Temple's bound with a proved gap for a 12-site piece of the triangular lattice in the Hubbard model

The sites, with one orbital each, lie on a triangular grid:

       1
     2   3   4
   5   6   7   8   9
10  11          12

The 20 nearest-neighbour bonds are 1–2–3–4, 5–6–7–8–9, 10–11, 1–3, 2–5, 2–6, 3–6, 3–7, 4–7, 4–8, 5–10, 5–11, 6–11, 8–12 and 9–12. The Hamiltonian is H = −t Σ hᵢⱼ + U Σ nᵢ↑nᵢ↓, where hᵢⱼ = Σσ (c†ᵢσ cⱼσ + h.c.) hops along a bond. Here t = −1 and U = 1, so energies are in units of |t|.

With six electrons and total spin 0, this finite lattice model has 15,730 multiplets, with energies E₀ ≤ E₁ ≤ …. We bound E₀ from both sides, using only products of the Hamiltonian with vectors.

Bounds are rounded outwards: lower ones (including Temple's ρ) down, and upper ones (the mean energies) up. Differences and percentages come from the printed numbers.

Temple's inequality says that a state with mean energy m and variance σ² gives E₀ ≥ m − σ²/(ρ − m), provided that m < ρ ≤ E₁. It follows from ⟨(H − E₀)(H − ρ)⟩ ≥ 0. A Ritz value for E₁ is an upper bound, so it can't serve as ρ. But the repulsion is positive, so no level Eⱼ falls as U grows, and at U = 0 all are known. The one-electron levels are −2.088, −2.035, −1.653, −1 (three times), −0.545, 0.101, 1.016, 1.828, 2.573 and 3.803. Listing their occupations from the lowest up, the free singlets begin:

level | occupations | energy
E₀ | 222 | −11.552
E₁–E₃ | 2211, 22101, 221001 | −10.899
E₄–E₆ | 2121, 21201, 212001 | −10.517

The free E₁ gives ρ = −10.899, but at U = 1 the best trial state has m = −10.697565, which is above it. So start from E₄ ≥ −10.517 and raise U in steps, with the start and the steps planned from the numerical low spectrum up to the final U. Eⱼ ≥ x means that at most j levels lie below x, so finding i of them in a window under x leaves at most j − i below the window, there and at all larger U. Residuals verify each value to 10⁻⁴ (0.2 s in all, without the planning).

U | known | eigenvalues found below that | conclusion
0.4 | E₄ ≥ −10.517 | −10.5486, −10.5763 | E₂ ≥ −10.577
0.5 | E₂ ≥ −10.577 | −10.5816 | E₁ ≥ −10.582

So ρ = −10.582 is valid at U = 1. The trial states are Lanczos vectors grown from the free ground singlet, which has Σ⟨nᵢ↑nᵢ↓⟩ = 2×0.028 + 2×0.179 + 0.125 + 0.032 + 0.190 + 0.080 + 0.124 + 2×0.002 + 0.017 = 0.986, and so m ≈ −11.552 + 1×0.986. The tridiagonal matrix begins with −10.57, −4.71, −3.25, −1.41, 2.09 on its diagonal and 0.75, 3.07, 3.63, 4.90 beside it. Lehmann's bound is Temple's for the vector of the same Krylov space that makes it highest. Widths are shares of the 0.133 that m gains in all.

Lanczos steps | m ≥ E₀ | σ² | ρ − m | Temple | width | Lehmann | width
0 | −10.565 | 0.559 | −0.017 | no bound | – | no bound | –
1 | −10.6594 | 0.147 | 0.0774 | −12.56 | 1429% | −12.24 | 1188%
2 | −10.684 | 0.0552 | 0.102 | −11.23 | 411% | −11.06 | 283%
3 | −10.6921 | 0.0264 | 0.1101 | −10.94 | 186% | −10.84 | 111%
4 | −10.694 | 0.00993 | 0.112 | −10.783 | 67% | −10.749 | 41%
6 | −10.696 | 0.00286 | 0.114 | −10.722 | 20% | −10.709 | 9.8%
8 | −10.6971 | 0.00123 | 0.1151 | −10.708 | 8.2% | −10.7014 | 3.2%
10 | −10.6974 | 0.000447 | 0.1154 | −10.7013 | 2.9% | −10.6990 | 1.2%
12 | −10.69751 | 0.000184 | 0.11551 | −10.6992 | 1.3% | −10.69809 | 0.44%
15 | −10.697556 | 0.0000363 | 0.115556 | −10.69788 | 0.24% | −10.69769 | 0.10%
20 | −10.697565 | 0.0000019 | 0.115565 | −10.697582 | 0.013% | −10.697573 | 0.0060%

Taking E₀ ≈ −10.697565, after three steps the upper bound is off by 0.0055 and Temple's by 0.24. The inequality allows the admixed states to sit at ρ, 0.116 above E₀, while their typical excitation energy σ²/(m − E₀) is 0.0264/0.0055 ≈ 4.8. The numerical E₁ ≈ −10.320 in place of ρ would narrow Temple's last bracket by a factor of 3.27. Temple's last bound is −10.697582, and Lehmann's best gives −10.697573 ≤ E₀ ≤ −10.697565. This singlet is nondegenerate, with the next at least 0.115565 higher.